Where are the electrons of Sm¹²⁺?

Sm¹²⁺ (tin-like samarium) has 50 electrons and a fixed nucleus, with H = Σᵢ(−½∇ᵢ² − 62/rᵢ) + W (continuum, nonrelativistic, atomic units), where W sums 1/rᵢⱼ over 1225 pairs. Let n count the electrons within R of the nucleus. Bound ⟨n⟩ in an exact ground state, of energy E, for R = 0.033, 0.12, 0.37, 0.88 and 1.2 bohr.

Bounds are rounded outwards (lower ones down, upper ones up). The gap and percentages come from the printed numbers.

The Hartree–Fock determinant [Kr] 4d¹⁰ 4f³ 5s ⁵I° gives E ≤ −9994. So for any number t, a lower bound L on H + tn gives, in the ground state, t⟨n⟩ ≥ L − E ≥ L + 9994. Smearing the 50 electrons to Gaussians of width s lowers their repulsion, and their difference from a screening charge (charges q shaped like exp(−r²/a²)) has a positive Coulomb energy. Dropping that square gives Onsager's inequality W ≥ Σᵢu(rᵢ) − D, with u(r) = maxₛ[Σq erf(r/√(a² + s²))/r − 1/(√(2π)s)] and D = ΣΣqq′/√(π(a² + a′²)). That leaves independent electrons, whose lowest levels we add up. At t = 0, (q, a) = (1.8, 0.024), (5.8, 0.07), (16.6, 0.18), (25.8, 0.54) gives D ≤ 3511.50 (the unrounded sum of self-energies near 53.9, 192, 611, 492 and cross terms near 159, 186, 96.9, 563, 310, 849). At a few radii, with one term for each Gaussian and the smeared electron's self-energy last, adding the terms as rounded:

r | best s | u(r) | screened charge 62 − ru
0.01 | 0.016 | 68 + 91 + 104 + 54 − 25 = 292 | 59.1
0.03 | 0.021 | 49 + 85 + 102 + 54 − 19 = 271 | 53.9
0.1 | 0.042 | 17.9 + 53.2 + 92.3 + 53.1 − 9.5 = 207.0 | 41.3
0.3 | 0.10 | 6.0 + 19.3 + 53.2 + 48.2 − 4.0 = 122.7 | 25.2
1 | 0.34 | 1.80 + 5.80 + 16.60 + 25.11 − 1.17 = 48.14 | 13.9
3 | 1.3 | 0.60 + 1.93 + 5.53 + 8.58 − 0.31 = 16.33 | 13.0

Lower bounds on the filled levels of −½∇² − 62/r + u are 1s² −1645.38, 2s² −269.71, 2p⁶ −257.79, 3s² −66.25, 3p⁶ −60.75, 3d¹⁰ −50.20, 4s² −19.67, 4p⁶ −17.48, 4d¹⁰ −13.48, 4f⁴ −8.51, so E ≥ −6688.98 − 3511.50 ≥ −10201. That gap, 207 or 2.1% of the upper bound's size, gets divided by t, so t can't be small, while a large t distorts the atom.

The term tn is a barrier of radius R for t > 0, which bounds the count from below, and a well for t < 0, which bounds it from above. The screening is refitted each time. The table has the best t tried from a round series, and, if that gives information, a smaller and a larger one.

R | t | L | count
0.033 | 500 | −9260 | ≥ 1.4
0.033 | 1000 | −8447 | ≥ 1.5
0.033 | 2000 | −7332 | ≥ 1.3
0.033 | −300 | −10829 | ≤ 2.8
0.033 | −700 | −11756 | ≤ 2.6
0.033 | −1500 | −14048 | ≤ 2.8
0.12 | 100 | −9238 | ≥ 7.5
0.12 | 200 | −8407 | ≥ 7.9
0.12 | 500 | −6970 | ≥ 6.0
0.12 | −70 | −10957 | ≤ 13.8
0.12 | −150 | −11928 | ≤ 12.9
0.12 | −300 | −14111 | ≤ 13.8
0.37 | 20 | −9644 | ≥ 17.5
0.37 | 50 | −8868 | ≥ 22.5
0.37 | 100 | −7963 | ≥ 20.3
0.37 | −20 | −10791 | ≤ 39.9
0.37 | −50 | −11808 | ≤ 36.3
0.37 | −100 | −13887 | ≤ 39.0
0.88 | 15 | −9566 | ≥ 28.5
0.88 | 30 | −9070 | ≥ 30.8
0.88 | 70 | −7934 | ≥ 29.4
0.88 | −700 | −45136 | ≤ 50.3 (no information)
1.2 | 15 | −9517 | ≥ 31.8
1.2 | 30 | −8989 | ≥ 33.5
1.2 | 70 | −7856 | ≥ 30.5
1.2 | −700 | −45193 | ≤ 50.3 (no information)

For the barrier of height 200 and radius 0.12, (q, a) = (1.8, 0.026), (4, 0.076), (18.1, 0.21), (25.8, 0.57) gives D ≤ 3024.42 and, per electron, the lower bounds 1s² −1487.17, 2s² −179.75, 2p⁶ −147.41, 3s² −53.15, 3d¹⁰ −47.82, 3p⁶ −46.59, 4s² −17.30, 4p⁶ −15.21, 4d¹⁰ −13.20, 4f⁴ −10.47, so H + tn ≥ −5382.08 − 3024.42 ≥ −8407. Hence ⟨n⟩ ≥ (−8407 + 9994)/200 ≥ 7.9. Keeping the screening of t = 0 would give only 7.6.

For the well of depth 150 and radius 0.12, (q, a) = (1.8, 0.024), (9.9, 0.079), (14.5, 0.18), (23.2, 0.53) gives D ≤ 3900.29 and, per electron, the lower bounds 1s² −1766.64, 2p⁶ −364.66, 2s² −363.74, 3s² −71.26, 3d¹⁰ −68.23, 3p⁶ −65.38, 4s² −21.11, 4p⁶ −18.94, 4d¹⁰ −17.07, 5s² −9.07, 4f² −8.35, so H + tn ≥ −8027.22 − 3900.29 ≥ −11928. Hence ⟨n⟩ ≤ (−11928 + 9994)/(−150) ≤ 12.9. Keeping the screening of t = 0 would give only 13.2.

Taking the best rows, and that the count lies between 0 and 50:

R | subshells with ⟨r⟩ < R | determinant's count | certified count | enclosed charge 62 − ⟨n⟩
0.033 | 1s | 2.0 | 1.5 to 2.6 | 59.4 to 60.5
0.12 | 1s 2s 2p | 10.1 | 7.9 to 12.9 | 49.1 to 54.1
0.37 | 1s 2s 2p 3s 3p 3d | 28.2 | 22.5 to 36.3 | 25.7 to 39.5
0.88 | 1s 2s 2p 3s 3p 3d 4s 4p 4d 4f | 46.0 | 30.8 to 50.0 | 12.0 to 31.2
1.2 | 1s 2s 2p 3s 3p 3d 4s 4p 4d 4f | 48.9 | 33.5 to 50.0 | 12.0 to 28.5

The intervals span 55%, 50%, 49%, 42% and 34% of the determinant's counts. On average at most 16.5 electrons lie beyond 1.2 bohr.